Density-matrix conditions for isoindole in the Hubbard model

The molecule is C₈H₇N, with the SMILES c1ccc2c[nH]cc2c1. Its nine heavy atoms, numbered in that order, have one π orbital each, and the 10 bonds are 1–2–…–9, 1–9 and 4–8. The Hamiltonian is H = −t Σ hᵢⱼ + Σ εᵢnᵢ + U Σ nᵢ↑nᵢ↓, where hᵢⱼ = Σσ (c†ᵢσ cⱼσ + h.c.) hops along a bond. Here t = 1 and U = 2, so energies are in units of t. The site energy εᵢ is −2.5 on nitrogen 6, and 0 elsewhere.

We bound E₀, the lowest energy of this finite lattice model with 10 π electrons and any spin, by minimizing ⟨H⟩ under conditions that every two-electron density matrix obeys. The dual solutions are verified in interval arithmetic.

Bounds are rounded outwards (lower ones down, upper ones up). Gaps, gains and their percentages come from the printed numbers.

The Hückel levels are −3.239, −2.055, −1.194, −1.167, −0.295, 0.627, 1.295, 1.334 and 2.194, so 10 free electrons close a shell below a gap of 0.922. The best determinant found gives E₀ ≤ −10.1453 and a Lanczos vector of spin 0 over 15,876 determinants gives E₀ ≤ −10.7047, a correlation energy of 0.5594.

Averaged over spin rotations and the symmetry (1↔2, 3↔9, 4↔8, 5↔7), the one- and two-electron density matrices have 906 distinct entries, which fix ⟨H⟩ and are tied by ⟨Σnᵢ⟩ = 10 and ⟨c†c(Σnᵢ − 10)⟩ = 0. Condition D asks for ⟨A†A⟩ ≥ 0 for every combination A of products cc, which gives blocks of 45 singlet and 36 triplet pairs. Alone, it lets all 45 electron pairs take the ground state of two electrons with the one-body terms divided by 9. That energy is at least −0.6053 for a singlet and −0.5883 for a triplet, so E₀ ≥ 45×(−0.6053) = −27.2385. This puts 7.44 electrons in one orbital.

Q does the same for c†c†, and G for c†c less a constant, with 81 charge and 81 spin operators. T1 and T2 ask for ⟨A†A + AA†⟩ ≥ 0 with A made of ccc or of c†cc, in which three-electron terms cancel. Here their terms lie on at most two atoms or on one of the 13 connected triples. Symmetry splits the blocks further.

conditions | largest block | seconds | E₀ ≥ | gap/correlation energy
DQ | 25 | 1.2 | −11.737 | 185%
DG | 41 | 3.6 | −10.881 | 32%
DQG | 41 | 3.8 | −10.8076 | 18%
DQG + T1 | 49 | 5.3 | −10.7811 | 14%
DQG + T2 terms within a bond | 41 | 3.9 | −10.8076 | 18%
DQG + T2 terms on any two atoms | 113 | 6.0 | −10.7804 | 14%
DQG + T1 + T2 | 152 | 13 | −10.7440 | 7.0%

The optima found violate the missing conditions by these lowest eigenvalues, for A with a unit vector of coefficients over distinct products of spin orbitals.

optimum | Q (singlet, triplet) | G (charge, spin) | T1 (spin ½, 3/2) | T2 (spin ½, 3/2)
D | −3.9, −3.9 | −17, −30 | −3.5, −2.6 | −20, −19
DQ | imposed | −0.30, −0.30 | −0.075, −0.033 | −0.32, −0.23
DG | −0.043, −0.011 | imposed | −0.015, ≥ 0 | −0.034, −0.013
DQG | imposed | imposed | −0.0065, ≥ 0 | −0.0085, −0.0073
DQG + T1 | imposed | imposed | imposed | −0.0055, −0.0065

A most violated T2 operator at the DQG optimum has 22%, 72% and 6% of its weight on one, two and three atoms. Of the 0.0636 that T1 and T2 gain together, T1 alone brings 42% and T2 within bonds 0%. Taking one block out of DQG lowers its unrounded bound by 0.192 for G's spin block, 0.074 for G's charge block, 0.042 for Q's singlets, 0.022 for D's singlets, 0.009 for Q's triplets and 0.001 for D's triplets. Some of the uncertified optimal moments compare with the symmetry-averaged trial state's as follows.

moment | DQ | DQG | all five | trial state
⟨n₁⟩ | 1.029 | 1.029 | 1.028 | 1.027
⟨n₃⟩ | 1.021 | 1.018 | 1.017 | 1.016
⟨n₄⟩ | 1.060 | 1.062 | 1.064 | 1.065
⟨n₅⟩ | 1.062 | 1.053 | 1.052 | 1.052
⟨n₆⟩ | 1.656 | 1.677 | 1.678 | 1.679
⟨n₁↑n₁↓⟩ | 0.116 | 0.184 | 0.190 | 0.193
⟨n₃↑n₃↓⟩ | 0.113 | 0.173 | 0.179 | 0.183
⟨n₄↑n₄↓⟩ | 0.138 | 0.211 | 0.226 | 0.232
⟨n₅↑n₅↓⟩ | 0.139 | 0.192 | 0.196 | 0.201
⟨n₆↑n₆↓⟩ | 0.659 | 0.691 | 0.693 | 0.696
⟨h₁₂⟩ | 1.026 | 1.089 | 1.077 | 1.066
⟨h₁₉⟩ | 1.418 | 1.388 | 1.405 | 1.426
⟨h₃₄⟩ | 0.933 | 0.981 | 0.977 | 0.965
⟨h₄₅⟩ | 1.234 | 1.236 | 1.251 | 1.264
⟨h₄₈⟩ | 0.867 | 0.906 | 0.919 | 0.918
⟨S₁·S₂⟩ | −0.326 | −0.197 | −0.181 | −0.170
⟨S₁·S₉⟩ | −0.586 | −0.309 | −0.310 | −0.313
⟨S₃·S₄⟩ | −0.266 | −0.155 | −0.143 | −0.132
⟨S₄·S₅⟩ | −0.448 | −0.232 | −0.232 | −0.232
natural occupation 4 | 1.927 | 1.935 | 1.941 | 1.942
natural occupation 5 | 1.927 | 1.871 | 1.873 | 1.892
natural occupation 6 | 0.081 | 0.134 | 0.122 | 0.103
natural occupation 7 | 0.073 | 0.066 | 0.064 | 0.061

As the electron number N varies, the first three rungs give these lower bounds.

N | best determinant | trial spin | E₀ ≤ | DQ | DG | DQG | last gap/correlation energy
8 | −11.276 | 0 | −11.730 | −12.599 | −11.890 | −11.853 | 27%
9 | −10.942 | 1/2 | −11.393 | −12.442 | −11.617 | −11.560 | 37%
10 | −10.1453 | 0 | −10.7047 | −11.737 | −10.881 | −10.8076 | 18%
11 | −8.464 | 1/2 | −8.908 | −9.794 | −9.262 | −9.061 | 34%
12 | −6.421 | 0 | −6.868 | −7.494 | −7.225 | −6.944 | 17%